Two proposed lower bounds for three attracting masses, 2, 7 and 9

In the 3D continuum (ħ = 1), three particles with masses 2, 7 and 9 have
H = p₁²/4 + p₂²/14 + p₃²/18 − 1/r₁₂ − 5/r₁₃ − 2/r₂₃.
E is the bottom of the spectrum at zero total momentum.
Test these claims.
(a) Replace each −g/r by its tangent in r², −3g/(2d) + gr²/(2d³), with g/d³ = 5mᵢmⱼ. All six modes then have frequency √90, so E ≥ 3√90 − 1.5·(70^(1/3) + 2250^(1/3) + 1260^(1/3)).
(b) With reduced masses 14/9, 18/11 and 63/16, no pair can lie below its own ground state, so E ≥ −7/9 − 225/11 − 63/8.

Final and intermediate bounds are rounded outwards (lower ones down, upper ones up) unless marked otherwise, with their coefficients rounded in the safe direction. The gap comes from the printed bounds.

1. A trial state. Any state's mean energy bounds E from above. Put r₁₂ = x + y, r₁₃ = x + z, r₂₃ = y + z, with volume r₁₂r₁₃r₂₃ dx dy dz. For the weight exp(−αx − βy − γz), let Π = αβγ. In units of 1/Π³, the overlap (the integral of 1) is 2(α + β + γ)(αβ + αγ + βγ) − 4Π, and the integral of 1/r₁₂ is 2α²β² + (α + β + γ)Π. By parts, ψ = e^(−F) has ⟨p²⟩ = ⟨∇²F⟩/2. Take ψ = exp(−r₁₂/2 − 2r₁₃ − 2r₂₃).
ψ² has (α, β, γ) = (5, 5, 8), Π = 200 and overlap 2·18·105 − 4·200 = 2980. 1/r₁₂ gives 2·25² + 3600 = 4850, 1/r₁₃ gives 2·40² + 3600 = 6800 and 1/r₂₃ gives 2·40² + 3600 = 6800.
Then p₁² gives (1/2)·4850 + 2·6800 = 16025, p₂² gives (1/2)·4850 + 2·6800 = 16025 and p₃² gives 2·6800 + 2·6800 = 27200. The kinetic energy is (1/4)·16025 + (1/14)·16025 + (1/18)·27200 = 1678825/252 and the net attraction is 4850 + 5·6800 + 2·6800 = 52450.
Multiplying the exponents by λ gives ⟨H⟩ ≤ 2.2356λ² − 17.600λ. At λ ≈ 3.936, E ≤ −17.600²/(4·2.2356) ≤ −34.63.

2. A bound that holds. Each of these momenta is conjugate to its pair's separation, and is squared using p₁ + p₂ + p₃ = 0:
k₁₂ = p₁/2 − p₂/2, k₁₂² = p₁²/2 + p₂²/2 − p₃²/4
k₁₃ = 5p₁/6 − p₃/6, k₁₃² = 5p₁²/6 − 5p₂²/36 + p₃²/6
k₂₃ = 3p₂/4 − p₃/4, k₂₃² = −3p₁²/16 + 3p₂²/4 + p₃²/4
The kinetic energy is at least 0.0681k₁₂² + 0.282k₁₃² + 0.102k₂₃², term by term:
p₁²: (1/2)·0.0681 + (5/6)·0.282 − (3/16)·0.102 ≤ 1/4
p₂²: (1/2)·0.0681 − (5/36)·0.282 + (3/4)·0.102 ≤ 1/14
p₃²: −(1/4)·0.0681 + (1/6)·0.282 + (1/4)·0.102 ≤ 1/18
As ak² − g/r ≥ −g²/(4a), E ≥ −(1/0.0681 + 25/0.282 + 4/0.102)/4 ≥ −35.64.

3. The claims.
(a) comes to −13.58 (rounded down), and is false: the trial state lies at least 21.05 below it. −1/r is concave in r², so its tangents lie above it, and the number is an upper bound.
(b) comes to −29.11 (rounded down), and is false: the trial state lies at least 5.52 below it. At zero total momentum the pairs' kinetic energies add up to the total only with the weights (mᵢ + mⱼ)/18, which are 1/2, 11/18 and 8/9.

Result: −35.64 ≤ E ≤ −34.63. The gap is 2.9% of the trial state's total binding, 34.63.